Stability against breakup of a biexciton with hole masses 5 and 1 and electron masses 2 and 1.5 in a plane

Four point charges move in a continuous plane, with H = Σ pᵢ²/2mᵢ + Σᵢ<ⱼ qᵢqⱼ/rᵢⱼ and ħ = 1. Particles 1 to 4 have charges +1, −1, −1, +1 and masses 5, 2, 1.5, 1. E is the bottom of the spectrum, at zero total momentum. Labels such as 12 name groups of particles. Is there a bound state, and by how much?

All bounds are rounded outwards (lower ones down, upper ones up), with T and the required −V rounded up. Percentages come from the printed numbers and, except the first trial function's, are rounded down.

By the HVZ theorem the continuum starts at the lowest breakup into two fragments. A trial energy proves binding only against lower bounds on those. A fragment with no attraction counts as 0, and a pair with attraction −g/r and ν = 1/mᵢ + 1/mⱼ has −2g²/ν. Triples are bounded below by a verified local energy (Barta) or by their pairs. Upper bounds come from Gaussians or from their own breakups. Rounded outwards:
12: g = 1, ν = 0.7, energy [−2.8572, −2.8571]
13: g = 1, ν = 13/15, energy [−2.3077, −2.3076]
24: g = 1, ν = 1.5, energy [−1.3334, −1.3333]
34: g = 1, ν = 5/3, energy −1.2
123: [−2.9739, −2.9508], at least 3.2% below its pair 12
124: [−2.8660, −2.8572], not shown to be below its pair 12
134: [−2.3173, −2.3101], at least 0.10% below its pair 13
234: [−1.4554, −1.4442], at least 8.3% below its pair 24

The breakups are:
fragments | their charges | energy
12 + 34 | 0, 0 | [−4.0572, −4.0571]
13 + 24 | 0, 0 | [−3.6411, −3.6409]
123 + 4 | −1, +1 | [−2.9739, −2.9508]
124 + 3 | +1, −1 | [−2.8660, −2.8572]
134 + 2 | +1, −1 | [−2.3173, −2.3101]
234 + 1 | −1, +1 | [−1.4554, −1.4442]
14 + 23 | +2, −2 | 0
The lowest is 12 + 34.

A first trial function is exp(−Σ aᵢⱼrᵢⱼ²), with a₁₂ = 3.2, a₁₃ = 0.014, a₂₄ = 0.0047, a₃₄ = 0.56 and the rest zero. Its kinetic energy is Σaν ≈ (3.2 × 0.7 + 0.014 × 13/15 + 0.0047 × 1.5 + 0.56 × 5/3) ≈ 3.19. Each ⟨1/r⟩ is √(2π/Ω), where Ω is the pair's resistance in a network of conductances aᵢⱼ: Ω₁₂ = 0.3122, Ω₁₃ = 53.61, Ω₁₄ = 54.49, Ω₂₃ = 53.76, Ω₂₄ = 54.64, Ω₃₄ = 1.775. The potential energy is −4.486 − 0.3423 + 0.3396 + 0.3419 − 0.3391 − 1.881 ≈ −6.37. The total, about −3.18, is 22% short of −4.0572.

Sums of such Gaussians, with every aᵢⱼ locally optimized as a random search adds terms, under a growing cap on their widths, give in ball arithmetic the upper bounds U. Margins are relative, and rounded down.
Gaussians | U | margin below −4.0572 | seconds
1 | −3.17 | −21.9% | 0.06
3 | −3.83 | −5.60% | 0.2
8 | −4.02 | −0.917% | 0.5
20 | −4.2064 | 3.67% | 1.0
60 | −4.2573 | 4.93% | 2.5
200 | −4.2635 | 5.08% | 9.3
With one Gaussian, this search's gain over the function above is lost in the rounding.

U first passes −4.0572 with 20 Gaussians. The system is bound, by at least 0.206. A separate splitting of H into triples gives E ≥ −4.942, so the binding energy is at most 0.885.

In the last trial state (⟨1/r⟩ is rounded so as to raise the energy, and ⟨r⟩ is uncertified):
pairs | qᵢqⱼ | ⟨1/r⟩ | ⟨r⟩ | ⟨r⟩ of the pair alone
12 | −1 | 4.7730 | 0.461 | 0.350
13 | −1 | 2.7566 | 0.845 | 0.433
14 | +1 | 1.4678 | 1.09 | –
23 | +1 | 1.6200 | 1.01 | –
24 | −1 | 1.8807 | 1.05 | 0.750
34 | −1 | 2.2043 | 0.878 | 0.833
Its potential energy is thus V ≤ −8.5268, and its kinetic energy is found to be T ≤ 3.9894/m₁ + 3.2446/m₂ + 1.4871/m₃ + 0.85209/m₄. For other masses the same state, best dilated, gives E ≤ −V²/(4T). That proves binding if it's below each breakup whose fragments don't have opposite charges, since a 1/r tail binds any that do. For example:
change | T | E ≤ | those breakups ≥ | verdict
m₁ × 0.8 | 4.4632 | −4.072 | −3.867 (12 + 34) | bound
m₁ × 1.25 | 4.1041 | −4.428 | −4.231 (12 + 34) | bound
m₂ × 0.8 | 4.6693 | −3.892 | −3.625 (12 + 34) | bound
m₂ × 1.25 | 3.9393 | −4.614 | −4.534 (12 + 34) | bound
m₃ × 0.8 | 4.5116 | −4.028 | −3.949 (12 + 34) | bound
m₃ × 1.25 | 4.0654 | −4.471 | −4.162 (12 + 34) | bound
m₄ × 0.8 | 4.4767 | −4.060 | −3.901 (12 + 34) | bound
m₄ × 1.25 | 4.0933 | −4.440 | −4.221 (12 + 34) | bound
At the original masses it's enough that −V ≥ 8.3184 > √(4 × 4.2637 × 4.0572). The repulsions add up to at most 3.088 and can only raise thresholds, so they could all be 6.7% stronger.